Do 2sσ and 3dσ cross in SiF²²⁺?

An electron in ℝ³ has H = −½Δ − 14/r_A − 9/r_B in atomic units, with A and B fixed R apart. In ξ = (r_A+r_B)/R and η = (r_B−r_A)/R, the level 2sσ has axial angular momentum m = 0, one node in ξ and no node in η, and 3dσ has m = 0, no node in ξ and 2 nodes in η (the names are those of the united atom). Are their energies E(R) ever equal?

Bounds are rounded outwards (lower ones down, upper ones up). The column "apart by at least" and the percentage come from the printed bounds.

2sσ starts from charge 23's 2s as −529/8 + 5555R². At large R, 2sσ becomes A's n = 2 parabolic state with n₁ = 1, n₂ = 0, at −49/2. There it is about −49/2 − 9/R + 27/(14R²).
3dσ starts from charge 23's 3d as −529/18 − (2116/45)R². 1sσ, 2pσ and 3dσ never cross, so at large R they end at −98 (n = 1 on A), −81/2 (n = 1 on B) and −49/2 (n = 2 on A), 3dσ with parabolic numbers n₁ = 0, n₂ = 1. There it is about −49/2 − 9/R − 27/(14R²).
These series put 2sσ lower at small R and 3dσ lower at large R.

With E = −2p²/R², 2r_Ar_B(H−E) is the sum of X = −∂(ξ²−1)∂ + p²(ξ²−1) − 23Rξ on ξ > 1 and Y = −∂(1−η²)∂ + p²(1−η²) − 5Rη on |η| < 1. 2sσ pairs X's second eigenvalue α with Y's lowest β, and 3dσ the lowest with the third. As α + β grows with p and vanishes at the level, a level is above a trial energy exactly when its α + β > 0 there. On Laguerre and Legendre series, X and Y are diagonal plus a sum of squares. Dropping the squares beyond a cut gives exact floors under α and β, and zeroing the coefficients beyond it gives ceilings.
At R = 0.3 and p = 1.3, 2sσ has α ≤ −1.6 and β ≤ 0.7, so α + β ≤ −0.9; 3dσ has α ≥ −6.6 and β ≥ 6.8, so α + β ≥ 0.2. So 2sσ < −2(1.3/0.3)² < 3dσ.
At R = 0.5 and p = 2.2, 2sσ has α ≥ −1.0 and β ≥ 1.4, so α + β ≥ 0.4; 3dσ has α ≤ −9.0 and β ≤ 8.6, so α + β ≤ −0.4. So 3dσ < −2(2.2/0.5)² < 2sσ.
Hence they cross between 0.3 and 0.5. At 0.5, cuts at N Laguerre and L Legendre terms give:
N | L | 3dσ | 2sσ | apart by at least | time
3 | 4 | [−51.8, −40.5] | [−37.8, −37.1] | 2.7 | 9 ms
3 | 6 | [−41.56, −41.43] | [−37.19, −37.17] | 4.24 | 9 ms

Bisecting [0.3, 0.5], with cuts that enclose each level to 1/30 of their difference before rounding:
R | 2sσ | 3dσ | lower | N, L (each the larger of the two levels')
0.4 | [−39.361, −39.360] | [−39.414, −39.412] | 3dσ | 4, 7
0.35 | [−40.8, −40.7] | [−37.7, −37.6] | 2sσ | 3, 6
0.38 | [−40.0, −39.8] | [−38.8, −38.7] | 2sσ | 3, 6
0.39 | [−39.63, −39.61] | [−39.09, −39.08] | 2sσ | 3, 7
0.395 | [−39.50, −39.48] | [−39.26, −39.25] | 2sσ | 4, 7
0.398 | [−39.413, −39.411] | [−39.351, −39.349] | 2sσ | 4, 7
0.399 | [−39.3860, −39.3859] | [−39.3811, −39.3809] | 2sσ | 5, 8
A crossing lies in [0.399, 0.4], a range of 0.25%. The product RE falls as R grows, by the virial theorem, so the energy there is between 0.4×(−39.361)/0.399 ≥ −39.46 and 0.399×(−39.385)/0.4 ≤ −39.28, using long cuts for 2sσ's floor at 0.4 and its ceiling at 0.399.

There, uncertified, 2sσ has kinetic energy 29.1, ⟨ξ⟩ = 1.81 and ⟨η⟩ = 0.64 in its eigenfunctions of X and Y, and 3dσ has 51.9, 1.46 and −0.04, so the slopes differ by 22.8/0.399 ≈ 57. Both have m = 0, yet the non-crossing rule fails, because α is a further conserved quantity: about −1.06 for 2sσ and −7.64 for 3dσ.

Since RE falls, on a stretch [x, y] the difference 2sσ − 3dσ is at least (y × 2sσ's floor at y − x × 3dσ's ceiling at x)/y:
on [0.86, 1], (0.86×38.1 − 1×31.9)/1 ≥ 0.866;
on [0.72, 0.86], (0.72×40.3 − 0.86×32.9)/0.86 ≥ 0.839;
on [0.61, 0.72], (0.61×41.5 − 0.72×34.2)/0.72 ≥ 0.959;
on [0.531, 0.61], (0.531×41.6 − 0.61×35.5)/0.61 ≥ 0.712;
on [0.5, 0.531], (0.5×41.4 − 0.531×36.7)/0.531 ≥ 2.28.
That excludes a crossing from 0.5 to 1.